A two-electron quantum dot, between two solvable couplings

Two electrons in ℝ² have H = ½(p₁² + p₂² + r₁² + r₂²) + V in oscillator units, with V = 7/r at distance r. In effective atomic units that is ω = 1/49. E is the lowest level with relative angular momentum 2 (a singlet) and an unexcited centre of mass.

Bounds are rounded outwards (lower ones down, upper ones up), and λ's fraction of the way between the solvable couplings is rounded down. Relative errors come from the printed numbers.

Write the state as f(r) times the free r² exp(−r²/4). On f, H = 4 + K + V, and means ⟨…⟩ have the weight r⁵ exp(−r²/2). Here Krᵏ = k rᵏ − k(k + 4) rᵏ⁻². With V = λ/r and ε = E − 4, f = Σcₖrᵏ needs k(k + 4)cₖ = λcₖ₋₁ + (k − 2 − ε)cₖ₋₂, with c₀ = 1.

To end at degree 2 the series needs ε = 2, and then c₁ = (1/5)λ, c₂ = −1/6 + (1/60)λ² and c₃ = −(11/630)λ + (1/1260)λ³. The largest zero of c₃, λ² = 22, λ ≈ 4.69042, gives the nodeless ground state f ≈ 1 + 0.9381r + 0.2000r².

To end at degree 3 the series needs ε = 3, and then c₁ = (1/5)λ, c₂ = −1/4 + (1/60)λ², c₃ = −(13/420)λ + (1/1260)λ³ and c₄ = 1/128 − (1/672)λ² + (1/40320)λ⁴. The largest zero of c₄, λ² = 30 + √585, λ ≈ 7.36117, gives likewise f ≈ 1 + 1.472r + 0.6531r² + 0.08872r³.

ε(λ) is concave, being a minimum of linear functions, and λ = 7 lies at least 0.86476 of the way from 4.69042 to 7.36117, so ε ≥ 2 + 0.86476 ≥ 2.8647. The two exact states, used as trial states, give the tangents 2 + 2.30958 × 0.39013 ≤ 2.90104 and 3 − 0.36117 × 0.36006 ≤ 2.86996, whose slopes are their means of 1/r. The chord can be rescaled. Give the first problem 0.14 of the relative kinetic energy and 0.118 of the trap, and the second the rest. They use 4.69042(0.14³ × 0.118)^¼ + 7.36117(0.86³ × 0.882)^¼ ≈ 6.9999 of λ, so ε ≥ 5√(0.14 × 0.118) + 6√(0.86 × 0.882) − 3 ≥ 2.8682.

At λ = 7 itself, take ε = 2.846, the best from a scan, and stop at degree 3, working with exact coefficients and rounding only for display:
f ≈ 1 + 1.4r + 0.5795r² + 0.0701r³
(K + V − 2.846)f ≈ 0.0004430r² + 0.01080r³.
Both are positive, so Barta gives ε ≥ 2.846.
With 3.589 and degree 2:
f ≈ 1 + 1.4r + 0.51758r²
(K + V − 3.589)f ≈ −0.001517r − 0.8224r².
Their signs differ everywhere, so the mean energy is lower and ε ≤ 3.589.

⟨Krᵏ⟩ = 0 and ⟨r⟩ = μ = (15/8)√(π/2) ≈ 2.349964 give ⟨r²⟩ = 6, ⟨r³⟩ = 7μ, ⟨r⁴⟩ = 48, ⟨r⁵⟩ = 63μ and ⟨r⁶⟩ = 480. So Barta's unrounded f has ⟨f²⟩ ≈ 95.219, mean 2.846 + 0.02333805 and variance 5.779×10⁻⁵. The series ends at degree 4 with one change of sign at λ ≈ 5.009, where the second level is therefore at least 4, and it rises with λ, so Temple subtracts 5.779×10⁻⁵/(4 − 2.86933805).

Against the estimate ε ≈ 2.86930722 from 14 powers:
method | ε | relative error
chord | ≥ 2.8647 | 0.16%
rescaled chord | ≥ 2.8682 | 0.039%
series of degree 3 | ≥ 2.846 | 0.81%
Temple | ≥ 2.869286 | 0.00074%
better tangent | ≤ 2.86996 | 0.023%
series of degree 2 | ≤ 3.589 | 25%
mean of Barta's f | ≤ 2.869339 | 0.0011%
Hence 6.869286 ≤ E ≤ 6.869339.